Conditions for an energy difference from 2-RDM bounds: 9 electrons in 8 orbitals of Si₃⁺ as a flat ring with equal angles and spacing 2.25 Å

Si₃⁺, as a flat ring with equal angles and spacing 2.25 Å. It lies in the xz plane. We keep 9 electrons in 8 localized ROHF/6-31G orbitals of the doublet, and freeze the other 32. Filled in the mean field: 1 = σ(Si1–Si2–Si3), 2 = s(Si2), 3 = s(Si3), 4 = πy(Si1–Si2–Si3). Half filled: 5 = px(Si1) + sp(Si2) − sp(Si3). Empty: 6 = πy*(Si2–Si3), 7 = σ*(Si1–Si2), 8 = σ*(Si1–Si3).

H = Σ h_pq E_pq + ½ Σ (pq|rs)(E_pq E_rs − δ_qr E_ps), where E_pq = a_p†a_q + b_p†b_q, and a and b annihilate up and down electrons. Our bounds are for this finite model, defined by these rounded integrals, with h_pq = h_qp, (pq|rs) = (qp|rs) = (rs|pq) and all others zero. Repulsion integrals under 15 were replaced by their mean field. All energies are in millihartree.
h11 = −3269, h22 = −2863, h33 = −2863, h44 = −2613, h55 = −2524, h66 = −2496, h77 = −2306, h88 = −2306, h12 = −239, h13 = −239, h17 = 72, h18 = 72, h23 = −13, h25 = 36, h27 = 139, h28 = −45, h35 = −36, h37 = −45, h38 = 139, h57 = −75, h58 = 75, h78 = 3
(11|11) = 429, (11|22) = 298, (11|33) = 298, (11|44) = 299, (11|55) = 288, (11|66) = 283, (11|77) = 312, (11|88) = 312, (22|22) = 384, (22|33) = 214, (22|44) = 258, (22|55) = 261, (22|66) = 285, (22|77) = 297, (22|88) = 207, (33|33) = 384, (33|44) = 258, (33|55) = 261, (33|66) = 285, (33|77) = 207, (33|88) = 297, (44|44) = 270, (44|55) = 248, (44|66) = 262, (44|77) = 255, (44|88) = 255, (55|55) = 277, (55|66) = 243, (55|77) = 270, (55|88) = 270, (66|66) = 294, (66|77) = 238, (66|88) = 238, (77|77) = 318, (77|88) = 249, (88|88) = 318
(12|12) = 25, (13|13) = 25, (14|14) = 22, (15|15) = 26, (17|17) = 37, (18|18) = 37, (24|24) = 26, (25|25) = 50, (26|26) = 41, (27|27) = 35, (34|34) = 26, (35|35) = 50, (36|36) = 41, (38|38) = 35, (46|46) = 65, (57|57) = 41, (58|58) = 41
(11|12) = 35, (11|13) = 35, (11|25) = −23, (11|27) = −40, (11|35) = 23, (11|38) = −40, (22|12) = 17, (22|15) = −33, (22|17) = −45, (22|25) = 53, (22|35) = 26, (22|37) = 23, (22|46) = 67, (22|57) = 46, (33|13) = 17, (33|15) = 33, (33|18) = −45, (33|25) = −26, (33|28) = 23, (33|35) = −53, (33|46) = −67, (33|58) = −46, (44|12) = 17, (44|13) = 17, (44|27) = −21, (44|38) = −21, (66|17) = −20, (66|18) = −20, (66|27) = −19, (66|38) = −19, (66|57) = 22, (66|58) = −22, (77|12) = 22, (77|15) = −26, (77|18) = 29, (77|27) = −21, (77|35) = 42, (77|38) = −16, (77|46) = 36, (77|58) = 24, (88|13) = 22, (88|15) = 26, (88|17) = 29, (88|25) = −42, (88|27) = −16, (88|38) = −21, (88|46) = −36, (88|57) = −24
(12|27) = −18, (13|38) = −18, (15|46) = −27, (17|25) = −24, (17|46) = −21, (17|57) = −27, (18|35) = 24, (18|46) = 21, (18|58) = 27, (23|25) = 15, (23|35) = −15, (24|26) = 30, (25|27) = 21, (25|46) = 27, (25|57) = 33, (28|58) = −17, (34|36) = −30, (35|38) = −21, (35|46) = 27, (35|58) = 33, (37|57) = 17, (57|58) = −21

Let Δ be the energy of the lowest quartet with 9 electrons less that of the lowest doublet with 9, which is a spin gap within these orbitals. The difference of two lower bounds only estimates Δ. A rigorous window takes each lower bound against the other state's upper bound, so its width is the sum of the two gaps. Which conditions narrow it? The variational 2-RDM (two-electron reduced density matrix) lower bound, or bootstrap, is a semidefinite program. Its unknowns are the one- and two-body moments (expectation values), and it minimizes ⟨H⟩ under conditions that the true state meets. The moments that it finds, the minimizer, need not be those of any state. They can be taken real, and averaged over spin rotations and the changes of orbitals' signs that leave H unchanged. For an open shell, averaging over rotations makes the program smaller but the bound weaker. We start with the sum rules ⟨N⟩ = 9, ⟨E_pq N⟩ = 9⟨E_pq⟩ and ⟨S²⟩ = ¾ for the doublet, or ⟨N⟩ = 9, ⟨E_pq N⟩ = 9⟨E_pq⟩ and ⟨S²⟩ = 15/4 for the quartet, and with ⟨O†O⟩ ≥ 0 for every O that removes two electrons (the P condition), adds two (Q) or moves one (G). At each step we try further conditions, going on to larger ones, up to a limit, if none gains much. We shortlist them by their results, and from that list keep for both states the cheapest that narrows the window at least half as much as the best. Where a cost differs between the states we give the larger.

For orbital 1, say, n1 = E11, m1 = 2 − n1, q1 = n1 − 1, S1 is its spin, and z1, s1 and d1 project on zero, single and double occupation. Numbers are computed in floating point unless they are called proved. Proved bounds are rounded outwards. Unproved energies and gains can be off by 1 in their last digit, as we round them so that they add up. Working uses the printed numbers, an expectation value given without working uses the unrounded moments, and a 0 may be a small number rounded.

The upper bounds come from trial states. Their main configurations are given as the number of electrons in each orbital, with their weights rounded down.
With 9 electrons, the lowest doublet eigenvector is at −16078.739, with 22221000 89.7%, 12212100 1.4%, 22112100 1.2%, 21212100 1.2%, 22201200 1.1%, 22122000 0.65%.
With 9 electrons, the lowest quartet eigenvector is at −15952.899, with 12221100 35.5%, 22121100 28.0%, 21221100 28.0%, 21122100 2.0%, 12122100 1.2%, 11222100 1.2%.
They put Δ at 125.840.

Step 1. P, Q and G leave gaps of 22.464 and 36.901. So the difference of the two lower bounds has an error of −14.437, and the window on Δ has width 59.365.

We look at the doublet. We show a few of the moments, rounded, in units of 10⁻³. We mostly pick ones that differ a lot from the trial state's, or that a test below depends on.
moment | meaning | trial state | minimizer
m4 | holes in πy(Si1–Si2–Si3) | 69 | 142
q5 | excess electrons in orbital 5 | 55 | 123
s5 | orbital 5 singly occupied | 936 | 863
m2n6 | holes in s(Si2) times electrons in πy*(Si2–Si3) | 27 | 85
m4n6 | holes in πy(Si1–Si2–Si3) times electrons in πy*(Si2–Si3) | 94 | 185
E21 | an electron from σ(Si1–Si2–Si3) to s(Si2) | 22 | 38
E31 | an electron from σ(Si1–Si2–Si3) to s(Si3) | 22 | 38
Against the trial state, the minimizer changes the terms of H that move no electrons by +45.77. Among the others, it saves most on moving an electron from σ(Si1–Si2–Si3) to s(Si2) (−6.20), then an electron from σ(Si1–Si2–Si3) to s(Si3) (−6.20), then an electron from s(Si2) to σ*(Si1–Si2) (−3.70).

To find the numbered tests, we scan thousands of simple inequalities at the minimizer, and pick a few that it breaks, favouring short ones with a large estimated gain. For contrast, we sometimes add one that it meets.

(1) An odd number of electrons in s(Si2), s(Si3), πy(Si1–Si2–Si3) and πy*(Si2–Si3) leaves a net spin. With Y = m2 + m3 + m4 − n6 − 1 and T = S2 + S3 − S4 − S6, Y + 2Tz is odd, so its square is at least 1, and averaging over rotations gives 3Y² + 4T² ≥ 3.
⟨Y²⟩ = ⟨1 − m2 − m3 − m4 + 3 n6 + 2 z2 + 2 z3 + 2 z4 + 2 d6 + 2 m2m3 + 2 m2m4 − 2 m2n6 + 2 m3m4 − 2 m3n6 − 2 m4n6⟩ = 1000 − 68 − 68 − 142 + 3(126) + 2(18) + 2(18) + 2(22) + 2(40) + 2(15) + 2(66) − 2(85) + 2(66) − 2(85) − 2(185) = 880
⟨T²⟩ = ⟨¾ s2 + ¾ s3 + ¾ s4 + ¾ s6 + 2 S2·S3 − 2 S2·S4 − 2 S2·S6 − 2 S3·S4 − 2 S3·S6 + 2 S4·S6⟩ = ¾(31) + ¾(31) + ¾(99) + ¾(46) + 2(0) − 2(4) − 2(3) − 2(4) − 2(3) + 2(−44) ≈ 39
⟨3Y² + 4T² − 3⟩ = 3(880) + 4(39) − 3000 = −204, which is impossible. The trial state gives 15.4.

We look at the quartet.
moment | meaning | trial state | minimizer
m4 | holes in πy(Si1–Si2–Si3) | 5 | 530
q6 | excess electrons in πy*(Si2–Si3) | 4 | −206
s6 | πy*(Si2–Si3) singly occupied | 995 | 783
m4q6 | holes in πy(Si1–Si2–Si3) times excess electrons in πy*(Si2–Si3) | 4 | 99
E51E64 | electrons from σ(Si1–Si2–Si3) to orbital 5 and from πy(Si1–Si2–Si3) to πy*(Si2–Si3) | −10 | 108
Against the trial state, the minimizer changes the terms of H that move no electrons by −53.77. Among the others, it saves most on moving two electrons from σ(Si1–Si2–Si3) and πy(Si1–Si2–Si3) to orbital 5 and πy*(Si2–Si3) (−6.40), then two electrons from s(Si2) and πy(Si1–Si2–Si3) to orbital 5 and πy*(Si2–Si3) (−4.99), then two electrons from s(Si3) and πy(Si1–Si2–Si3) to orbital 5 and πy*(Si2–Si3) (−4.99).

(2) X = m4 − q6, or 3 less the electrons in πy(Si1–Si2–Si3) and πy*(Si2–Si3), takes integer values, so X² ≥ X.
⟨X⟩ = ⟨m4 − q6⟩ = 530 − (−206) = 736
⟨X²⟩ = ⟨1 + m4 + 2 z4 − s6 − 2 m4q6⟩ = 1000 + 530 + 2(5) − 783 − 2(99) = 559
⟨½X(X − 1)⟩ = ½(559) − ½(736) = −88.5, which is impossible. The trial state gives 0.4.

(3) An odd number of electrons in πy(Si1–Si2–Si3) and σ*(Si1–Si3) leaves a net spin. With Y = m4 − 2 q6 + n8 − 1 and T = S4 − S8, Y + 2Tz is odd, so 3Y² + 4T² ≥ 3.
⟨Y²⟩ = ⟨5 − m4 + 4 q6 − n8 + 2 z4 − 4 s6 + 2 d8 − 4 m4q6 + 2 m4n8 − 4 q6n8⟩ = 5000 − 530 + 4(−206) − 118 + 2(5) − 4(783) + 2(31) − 4(99) + 2(145) − 4(54) = 146
⟨T²⟩ = ⟨¾ s4 + ¾ s8 − 2 S4·S8⟩ = ¾(520) + ¾(56) − 2(20) = 392
⟨3Y² + 4T² − 3⟩ = 3(146) + 4(392) − 3000 = −994, which is impossible. The trial state gives 51.

Erdahl's T1 condition is ⟨O†O + OO†⟩ ≥ 0 for any sum O of products of three annihilators. The three-body terms cancel. T2 is like T1, but for products of a creator followed by two annihilators. T2′ extends T2 by letting each of its two squares add its own single annihilators, on any of the same orbitals, to O. Braces limit O to some orbitals. Three sets in braces give the orbitals for each of O's three factors. Doublet or quartet limits O to that spin. We can ask that a few orbitals have a positive reduced density matrix, with only the electron numbers and spins that the other orbitals can complete. Its higher moments are new unknowns, shared with any other condition on those orbitals.
A condition's cost is its number of Lagrange multipliers: one for an equation or inequality, and r(r + 1)/2 for each spin block with r rows, which makes 6304 for P, Q and G. Its gain is the rise in the bound when we add it and solve again.
To search for good orbitals for a type of condition, we estimate the gains of many choices for one state, solve with up to three of the most promising, and list the best for that state. Other candidates may just take the orbitals of a numbered test. In all we solve with 25 conditions, and list 12. From a long list like this one we also drop some at random, but never the best of all for that state.
condition | cost | doublet's gain | quartet's gain | error | width
(1) alone | 1 | 0.450 | 0.000 | −14.887 | 58.915
density matrix of {4,6} | 15 | 0.211 | 2.330 | −12.318 | 56.824
density matrix of {4,6,8} | 105 | 0.357 | 3.430 | −11.364 | 55.578
T1 on {1,2,5,7} | 220 | 0.915 | 0.959 | −14.393 | 57.491
(3) for every choice of orbitals | 336 | 0.000 | 1.262 | −13.175 | 58.103
doublet T2 on {4,6}†{7,8}{1,2,3,5} | 528 | 0.578 | 3.623 | −11.392 | 55.164
T2′ on {5,6,7} | 606 | 0.185 | 0.918 | −13.704 | 58.262
T1 on {2,3,4,6,7} | 875 | 1.266 | 2.671 | −13.032 | 55.428
T2′ on {5,7,8}†{4,6}{4,6,7,8} | 1201 | 0.083 | 1.745 | −12.775 | 57.537
doublet T2 on {1,3,5,7,8}†{4,6}{4,6,7,8} | 1830 | 0.398 | 2.471 | −12.364 | 56.496
T1 on {1,3,4,5,6,8} | 2695 | 2.565 | 4.592 | −12.410 | 52.208
T1 on {1,2,3,4,5,6,8} | 6958 | 5.602 | 8.568 | −11.471 | 45.195
We keep T1 on {1,3,4,5,6,8}, and the gaps become 19.899 and 32.309.

Step 2. The quartet has the larger gap.
moment | meaning | trial state | minimizer
m4 | holes in πy(Si1–Si2–Si3) | 5 | 553
s6 | πy*(Si2–Si3) singly occupied | 995 | 668
m4q5 | holes in πy(Si1–Si2–Si3) times excess electrons in orbital 5 | 0 | 143
S4·S7 | spin correlation of πy(Si1–Si2–Si3) and σ*(Si1–Si2) | 0 | 27
E51E64 | electrons from σ(Si1–Si2–Si3) to orbital 5 and from πy(Si1–Si2–Si3) to πy*(Si2–Si3) | −10 | 103

The negative eigenvalues of the whole T1 matrix, over spin orbitals, add up to −636 in those units, with most weight on products of the orbitals 127 (6%), 557 (5%), 457 (4%) and 257 (4%). Those of T2 add up to −1447, led by 6†57 (3%), 7†47 (2%), 6†27 (2%) and 7†57 (2%).

(4) The spin of πy(Si1–Si2–Si3) can couple to σ*(Si1–Si2) only while that holds one electron, and S4·S7 is −¾ in a singlet and ¼ in a triplet. So S4·S7 ≤ ¼ s7.
⟨¼ s7 − S4·S7⟩ = ¼(68) − 27 = −10, which is impossible. The trial state gives 3.6.

(5) X = m4 − q5 − q6, or 4 less the electrons in πy(Si1–Si2–Si3), orbital 5 and πy*(Si2–Si3), takes integer values, so X² ≥ X.
⟨X⟩ = ⟨m4 − q5 − q6⟩ = 553 − 152 − (−245) = 646
⟨X²⟩ = ⟨2 + m4 + 2 z4 − s5 − s6 − 2 m4q5 − 2 m4q6 + 2 q5q6⟩ = 2000 + 553 + 2(5) − 831 − 668 − 2(143) − 2(80) + 2(−13) = 592
⟨½X(X − 1)⟩ = ½(592) − ½(646) = −27, which is impossible. The trial state gives 51. Mixing in 27/78 ≈ 35% of the trial state would repair it, so alone it can close at most that much of the gap.

We solve with 12 conditions, and list 9.
condition | cost | doublet's gain | quartet's gain | error | width
(5) alone | 1 | 0.000 | 0.268 | −12.142 | 51.940
density matrix of {4,7} | 15 | 0.000 | 0.421 | −11.989 | 51.787
(4) for every choice of orbitals | 56 | 0.001 | 0.601 | −11.810 | 51.606
density matrix of {4,5,6} | 105 | 0.102 | 1.256 | −11.256 | 50.850
T2′ on {5,6,7} | 606 | 0.112 | 0.722 | −11.800 | 51.374
density matrix of {5,6,7,8} | 944 | 0.887 | 8.334 | −4.963 | 42.987
doublet T2 on {6,7,8}†{4,5,7}{1,2,7,8} | 2415 | 0.098 | 1.464 | −11.044 | 50.646
quartet T2 on {1,2,3,7,8}†{1,3,5,7,8}{2,3,5,7,8} | 2850 | 3.697 | 1.117 | −14.990 | 47.394
quartet T2 on {1,2,3,5,7,8}†{1,3,4,5,7,8}{2,3,4,5,7,8} | 8001 | 4.982 | 1.273 | −16.119 | 45.953
We keep the density matrix of {5,6,7,8}, and the gaps become 19.012 and 23.975.

Step 3. The quartet has the larger gap. The unit is now 10⁻⁴.
moment | meaning | trial state | minimizer
d7 | σ*(Si1–Si2) doubly occupied | 21 | 198
m2 | holes in s(Si2) | 3425 | 2314
m4 | holes in πy(Si1–Si2–Si3) | 50 | 5666
S4·S6 | spin correlation of πy(Si1–Si2–Si3) and πy*(Si2–Si3) | 0 | 1079
E51E64 | electrons from σ(Si1–Si2–Si3) to orbital 5 and from πy(Si1–Si2–Si3) to πy*(Si2–Si3) | −102 | 948

(6) The spin of σ*(Si1–Si2) can't pair fully with σ(Si1–Si2–Si3) and orbital 5 at once. They have spin j ≤ 1, and its product with a spin ½ is at least −(j + 1)/2. So S7·(S1 + S5) ≥ −s7.
⟨s7 + S1·S7 + S5·S7⟩ = 161 + (−58) + (−45) = 58, so it holds. The trial state gives 114.

(7) The spin of πy*(Si2–Si3) can couple to s(Si2) only while that holds one electron. So S2·S6 ≤ ¼ s2.
⟨¼ s2 − S2·S6⟩ = ¼(1997) − 527 = −27.75, which is impossible. The trial state gives 16.8.

(8) W = S1·S7 − 3 S4·S7 vanishes unless σ*(Si1–Si2) has an unpaired electron. If only orbital 1 has one too, W ≥ −¾, and if only 4 has, W ≥ −¾. If both have, W is −½ in the quartet and ½ ± ½√13 in the doublets. So, rounding down, W ≥ −(11/8) s7.
⟨(11/8) s7 + S1·S7 − 3 S4·S7⟩ = (11/8)(161) + (−58) − 3(112) ≈ −173, which is impossible. The trial state gives 182. So alone it can close at most 173/355 ≈ 49% of the gap.

We solve with 12 conditions, and list 9.
condition | cost | doublet's gain | quartet's gain | error | width
(8) alone | 1 | 0.000 | 0.185 | −4.778 | 42.802
density matrix of {2,6} | 15 | 0.000 | 0.091 | −4.872 | 42.896
(6) for every choice of orbitals | 168 | 0.014 | 0.000 | −4.977 | 42.973
(8) for every choice of orbitals | 336 | 0.000 | 0.185 | −4.778 | 42.802
density matrix of {1,2,5,7} | 944 | 3.280 | 3.219 | −5.024 | 36.488
doublet T2 on {1,2,5,6,7}†{7,8}{2,3,4,7} | 2850 | 0.028 | 0.440 | −4.551 | 42.519
T2′ on {1,2,5,7} | 2928 | 1.974 | 1.694 | −5.243 | 39.319
quartet T2 on {1,2,3,5,7,8} | 4095 | 4.587 | 2.774 | −6.776 | 35.626
T2 on {1,2,3,5,7,8}†{1,7,8}{1,2,3,7,8} | 9486 | 1.578 | 1.953 | −4.588 | 39.456
We keep the density matrix of {1,2,5,7}, and the gaps become 15.732 and 20.756.

In one more step we find no promising test that differs much from the earlier ones. We solve with 8 conditions, but the one that we would keep narrows the window by only 14%. We stop without it.

For comparison, P, Q and G would leave 12.373 and 20.695 with all of T1 at a cost of 15792, or 1.607 and 17.579 with all of T2′ at a cost of 164856.

For the member of the multiplet with Sz = S, which S₊ annihilates, instead of the average over rotations, P, Q and G alone would cost 18200 and leave an energy gap of 12.762 for the doublet and 5.274 for the quartet.

For the conditions that we kept, the Lagrange multipliers write H as a constant plus terms with nonnegative expectation values (a sum-of-squares certificate, too long to print). Rounding them and the trial states, checking in exact arithmetic and rounding the result outwards proves −16094.471 ≤ E(doublet) ≤ −16078.738 and −15973.655 ≤ E(quartet) ≤ −15952.898.
So 105.083 ≤ Δ ≤ 141.573.